Two qubits with Heisenberg exchange, and one mode with anisotropic coupling

With Pauli matrices X, Y, Z and an untruncated oscillator a, in units of a's quantum,
H = 0.5(Z₁ + Z₂) − 0.5(X₁X₂ + Y₁Y₂ + Z₁Z₂) + a†a + [(0.5(X₁ + X₂) + 0.25i(Y₁ + Y₂))a† + h.c.].
Bound the ground energy E from below, by sums of squares and by constraints on the ground state's moments.

Bounds are rounded outwards (lower ones down, upper ones up). Gaps and percentages come from the printed numbers, unless stated otherwise.

H is real and commutes with Z₁Z₂(−1)^(a†a) and the relabelling (2 → 1, 1 → 2). A Ritz state with up to 10 quanta gives E ≤ −2.10881806, which is S ≈ 0.609 below the uncoupled level at −1.500. Dropping the square A†A with A = 0.5(X₁ + X₂) + 0.25i(Y₁ + Y₂) + a leaves −0.625 + 0.75(Z₁ + Z₂) − X₁X₂ − 0.625Y₁Y₂ − 0.5Z₁Z₂, so E ≥ −2.6712, a gap of 0.92 S.

Any other squares A†A may be dropped too, if what remains acts on the qubits alone. Letting A combine a, a† and qubit operators of the same symmetry gives −2.1692, closing 89% of that gap. Further terms in A, the best pair first, with the runners-up in brackets:
X₁X₂a and X₁X₂a†: −2.1403, 94% closed (in their place, the pair with Z₁Z₂a would reach about −2.1468 and that with Y₁Y₂a −2.1540).

Rounded, such a certificate is H = R + Σ Qᵢⱼvᵢ†vⱼ, with Q positive semidefinite and given by its lower triangle:
v = (X₁ + X₂, i(Y₁ + Y₂), X₁Z₂ + Z₁X₂, i(Y₁Z₂ + Z₁Y₂), a, a†, X₁X₂a, X₁X₂a†),
Q = [0.292; −0.106, 0.11; 0.106, −0.033, 0.11; −0.038, 0.019, −0.019, 0.007; 0.177, 0.005, 0.017, −0.014, 0.335; 0.073, −0.12, −0.017, −0.014, 0, 0.165; 0.177, −0.017, −0.005, −0.014, 0.089, 0, 0.335; 0.073, 0.017, 0.12, −0.014, 0, −0.089, 0, 0.165].
Expanding reproduces H's terms with oscillators, here up to adjoints and relabelling:
X₁a: 0.177 + 0.073 + 0.177 + 0.073 = 0.5
iY₁a: −0.005 − 0.12 − 0.005 − 0.12 = −0.25
a†a: 0.335 + 0.165 + 0.335 + 0.165 = 1
X₁Z₂a: 0.017 − 0.017 + 0.017 − 0.017 = 0
iY₁Z₂a: 0.014 − 0.014 + 0.014 − 0.014 = 0
X₁X₂a†a: 2·0.089 − 2·0.089 = 0
What remains is R = −1.368 − 0.788(X₁X₂ + Y₁Y₂) − 0.784Z₁Z₂, whose lowest eigenvalue gives E ≥ −2.16. This short version closes 91% of the first gap.

Allowing every A that is linear in the oscillator is the same as minimizing ⟨H⟩ over moments of degree 2 with all ⟨A†A⟩ ≥ 0, and gives −2.10976. An eigenstate also has ⟨[H, O]⟩ = 0, which that optimum violates. Of the most violated cases, these four gain most, with shares from unrounded bounds:
[H, X₁a] = −0.5 + 0.25Z₁ − 0.5X₁X₂ − 0.25iX₁Y₂ − X₁a + iY₁a − i(Y₁Z₂a − Z₁Y₂a) − 0.5(Z₁a² − Z₁a†a) has the mean 0.0073. Imposed alone, it closes 4.5% of what is left.
[H, X₁Z₂a] = −0.5Z₂ − 0.25(X₁X₂ − Z₁Z₂) − 0.5iX₁Y₂ − i(Y₁a − Y₂a) − X₁Z₂a + iY₁Z₂a + 0.5(X₁X₂a² − X₁X₂a†a − Z₁Z₂a² + Z₁Z₂a†a) − i(X₁Y₂a² + X₁Y₂a†a) has the mean 0.0035. Imposed alone, it closes under 1% of what is left.
[H, iY₁Z₂a] = 0.25Z₂ − 0.25iY₁X₂ + 0.5(Y₁Y₂ − Z₁Z₂) − X₁a + X₂a + X₁Z₂a − iY₁Z₂a + 0.5i(Y₁X₂a² − Y₁X₂a†a) + Y₁Y₂a² + Y₁Y₂a†a − Z₁Z₂a² − Z₁Z₂a†a has the mean 0.0073. Imposed alone, it closes under 1% of what is left.
[H, iY₁a] = 0.25 − 0.5Z₁ − 0.5iY₁X₂ + 0.25Y₁Y₂ + X₁a − iY₁a − X₁Z₂a + Z₁X₂a − Z₁a² − Z₁a†a has the mean 0.0035. Imposed alone, it closes under 1% of what is left.
A ground state has ⟨O†[H, O]⟩ ≥ 0 as well, since O cannot lower its energy. One case limits the fourth moment:
O = a²: ⟨X₁a†²a + X₂a†²a + 0.5i(Y₁a†²a + Y₂a†²a) + 2a†²a²⟩ ≤ 0.

In the table O runs over the products whose commutator fits the degree, and ⟨Oᵢ†[H, Oⱼ]⟩ is a positive matrix.
constraints | moments | lower bound | gap/S | time
degree 2: squares | 19 | −2.10976 | 0.0015 | 10 ms
and [H, O] | 19 | −2.10939 | 9.4e-4 | 20 ms
and O†[H, O] | 19 | −2.10939 | 9.4e-4 | 40 ms
degree 4: squares alone | 44 | −2.10976 | 0.0015 | 40 ms
and O†[H, O] for O = a² | 44 | −2.10893 | 1.8e-4 | 30 ms
and [H, O] | 44 | −2.108867 | 8.0e-5 | 30 ms
and O†[H, O] | 44 | −2.10881833* | 4.4e-7 | 90 ms
*Proved, but the solver was too inaccurate to tell whether these constraints give more.
Squares of degree 4 alone gain nothing, as their quartic terms cannot cancel. The solver's residuals are bounded with the ground state's ‖aᵏψ‖ ≤ 1.5ᵏ, which follows from taking those powers for O. Maximizing ⟨H⟩ under the last row's constraints gives E ≤ −2.1088177 with no trial state.

With ⟨H⟩ held below the Ritz bound, the sixth row encloses these moments of the equal mixture of ground states:
moment | first row's optimum (uncertified) | proved
⟨Z₁⟩ | −0.688 | [−0.6892, −0.6890]
⟨X₁X₂⟩ | 0.410 | [0.4093, 0.4098]
⟨Y₁Y₂⟩ | 0.074 | [0.0733, 0.0736]
⟨Z₁Z₂⟩ | 0.516 | [0.5169, 0.5172]
⟨X₁a⟩ | −0.529 | [−0.5255, −0.5250]
⟨iY₁a⟩ | 0.261 | [0.2614, 0.2617]
⟨a²⟩ | 0.398 | [0.3941, 0.3948]
⟨a†a⟩ | 0.397 | [0.3920, 0.3927]